Casimir inequalities for the spin-½ Heisenberg J₁–J₃ chain

Each site n ∈ ℤ has a spin Sₙ of length ½ (ħ = 1), and

H = Σₙ [4 Sₙ·Sₙ₊₁ − 3 Sₙ·Sₙ₊₃].

Bound the ground-state energy per site, e, in exact rationals by adding angular momenta.

Bounds and percentage ranges are rounded outwards (lower ends down, upper ends up), but a fraction's decimal after ≈ is rounded to the nearest. The gap and percentages come from the printed bounds.

Averaged over n, let x = ⟨Sₙ·Sₙ₊₁⟩ and y = ⟨Sₙ·Sₙ₊₃⟩, so that e = 4x − 3y. A block here is two groups of spins, with one coupling inside each and one between them. The pairs in a group of total length A add up to [A(A + 1) − Σs(s + 1)]/2, and groups of lengths A ≥ B have a scalar product in [−B(A + 1), AB]. A block's lowest level is a linear inequality on the means, and a linear program combines these.

Single bonds give x ≥ −3/4 and y ≤ 1/4, so e ≥ −3 − 3/4 = −15/4 = −3.75.

Blocks of three spins:
- S₂·(S₁ + S₃) ≥ −½×(1 + 1), so x ≥ −1/2 (the last optimum had −3/4).
Then e = 4x − 3y ≥ −2 − 3/4 = −11/4 = −2.75. An optimal point is x = −1/2, y = 1/4. Such blocks of four, five or six gain nothing in x and y alone.

Bring in the uncoupled p = ⟨Sₙ·Sₙ₊₂⟩, which must cancel in the end:
- With S₁ + S₂ of length 0 or 1, −2 S₄·(S₁ + S₂) + S₁·S₂ is at least 0 − 3/4 = −3/4 or −1 + 1/4 = −3/4, so x − 2y − 2p ≥ −3/4.
- (S₁ + S₂ + S₃)² ≥ 3/4 (spin ½ or more) puts its three pairs' sum at or above (3/4 − 3×3/4)/2, so 2x + p ≥ −3/4.
Then e = (4/5)(x − 2y − 2p) + (8/5)(2x + p) − (7/5)y ≥ −3/5 − 6/5 − 7/20 = −43/20 = −2.15. An optimal point is x = −7/20, y = 1/4, p = −1/20.

All two-group blocks of up to six among seven consecutive spins, with 6 unknowns, give e ≥ −2.1408 from 6 inequalities, a separate certificate that is not printed. The uncoupled p was picked with hindsight, by trying subsets of the means in this program's certificate.

From above, take products of blocks in which two groups at full length are coupled to their least total spin. The projection theorem gives the moments, and a bond between blocks has their product. Periods of 1, 2, 3, 4 and 6 sites were searched.
- Single spins, repeated every three sites: point S₁, S₃ up and S₂ down. Then x = (−2×1/4 + 1/4)/3 = −1/12 and y = 1/4, so e ≤ −13/12 ≈ −1.0833.
- Pairs, repeated every two sites: couple S₁ with S₂ to a singlet, so that ⟨S₁·S₂⟩ = −3/4. Then x = (−3/4 + 0)/2 = −3/8 and y = 0, so e ≤ −3/2 = −1.5.
- Up to four spins: nothing lower was found.

Numerically, weighted clusters of 13 spins certify e ≥ −1.753 (3 s), and a matrix-product state of bond dimension 32 certifies e ≤ −1.713 (0.6 s). The gap between the rational bounds −2.1408 (from all two-group blocks) and −3/2 is 0.641, about 37% of |e| ≈ 1.713. By the numerical bounds, the rational lower bound's own error is 60 to 67% of that gap.

The matrix-product state has x = −0.313, y = 0.154 and p = −0.034 (uncertified). Its excess over −43/20 is the sum of each inequality's slack times its multiplier:

inequality | slack | multiplier | product
x − 2y − 2p ≥ −3/4 | 0.197 | 4/5 | 0.158
2x + p ≥ −3/4 | 0.090 | 8/5 | 0.144
y ≤ 1/4 | 0.096 | 7/5 | 0.134

These products, from the rounded means, add up to 0.436.